A pseudospin-9/2 Bose gas with collision energies 9, 6, 4, 0, 2: bounds for all particle numbers

N bosons share the 10 states of a pseudospin f = 9/2, such as the lowest Landau level of a sphere with 9 vortices. With n_F the number of pairs of total spin F = 1, 3, 5, 7, 9,
H = 9 n₁ + 6 n₃ + 4 n₅ + 2 n₉.
Bound the ground-state energy E_N for every N, and the energy per pair e = lim 2E_N/N².

Bounds are rounded outwards (lower ones down, upper ones up). Gaps and percentages come from the printed numbers.

The energy per pair is linear in the fractions x_F of pairs with each F, and any condensate bounds it from above. In one Zeeman state the x_F are squared Clebsch–Gordan coefficients, and the energies are about 2 for |9/2⟩, 1.059 for |7/2⟩, 2.139 for |5/2⟩, 2.877 for |3/2⟩ and 3.544 for |1/2⟩. The lowest has x = (0, 0, 0, 8/17, 9/17) and the energy 18/17. Among all superpositions of two Zeeman states, the following have the two lowest interior minima. The state √p |9/2⟩ + √(1 − p) |3/2⟩ has at most 2 p² + 2.8768 (1 − p)² + (14/17) p(1 − p), which is at most 1.378 at p = 0.608. The state √p |9/2⟩ + √(1 − p) |5/2⟩ has 2 p² + (2364/1105) (1 − p)² + (32/17) p(1 − p), which is at most 1.504 at p = 0.531. A search over all 10 amplitudes finds nothing below the best of these, so e ≤ 1.059, with x ≈ (0, 0, 0, 0.471, 0.529).

For k = 1, …, 9, the rank-k multipole's square, N + 2 Σ R_k(F) n_F with the 6j symbol R_k(F) = 10{9/2 9/2 F; 9/2 9/2 k}, isn't negative. So G_k = Σ R_k(F) x_F ≥ −1/(N − 1), which tends to 0. Minimizing over the x_F under such conditions bounds e from below. Start from e ≥ 0 at x₇ = 1, and each time impose the violated one that gains most.
1. G₂ = (58 x₁ + 23 x₃ − 19 x₅ − 32 x₇ + 36 x₉)/66 is −16/33 there. Imposing G₂ ≥ 0 gives e ≥ 0.941, at x₇ = 9/17 and x₉ = 8/17. In its place, G₃ (which was −0.26) would give 0.941.
All 9 now hold. As Σ x_F = 1,
9 x₁ + 6 x₃ + 4 x₅ + 2 x₉ = 16/17 + (33/17) G₂ + (108/17) x₁ + (149/34) x₃ + (123/34) x₅,
so for every N, (16/17) N(N − 1) − (33/17) N ≤ 2E_N ≤ (18/17) N(N − 1).

Unrounded, the best condensate has, for k ≤ 8, G₁ ≈ 0.49, G₂ ≈ 0.061, G₃ ≈ 0.033, G₄ ≈ 0.19, G₅ ≈ 0.23, G₆ ≈ 0.14, G₇ ≈ 0.050, G₈ ≈ 0.010. With its energy rounded up to 1.059, the excess of 0.118 over 0.941 comes from the certificate's terms (multiplier times value in the unrounded state), led by (33/17)·0.0606 for G₂ (100%).

Any q of the bosons have at least the q-particle ground energy, so that energy per pair also bounds e. It can be taken for the plain H, or after subtracting the best multiples of the G_k.
q | levels | e ≥, plain | e ≥, with G_k | gap | time
2 | 5 | 0.000 | 0.941 | 7.0% | <1 ms
3 | 15 | 0.529 | 0.941 | 7.0% | 30 ms
4 | 43 | 0.705 | 0.941 | 7.0% | 60 ms
6 | 227 | 0.847 | 0.941 | 7.0% | 0.1 s
8 | 910 | 0.907 | 0.941 | 7.0% | 1 s
Gaps are shares of 151/55 − 1.059, the gain over the mean pair energy. So 0.941 ≤ e ≤ 1.059. With the energy capped at that upper bound, the linear program proves that the optimal condensate has x₁ ≤ 0.011 and a spin per boson, √(24.75 G₁), of 3.21 to 3.51.

At finite N, the bounds on E_N are:
N | ≥ (same certificate) | ≥ (linear program at this N) | ≤ (diagonalization) | ≤ (condensate)
5 | 4.5 | 4.5 | 8.0 | 10.6
6 | 8.2 | 8.2 | 12.8 | 15.9
8 | 18.5 | 18.5 | 25.5 | 29.7
9 | 25.1 | 25.1 | 33.4 | 38.2
12 | 50.4 | 50.4 | 63.6 | 69.9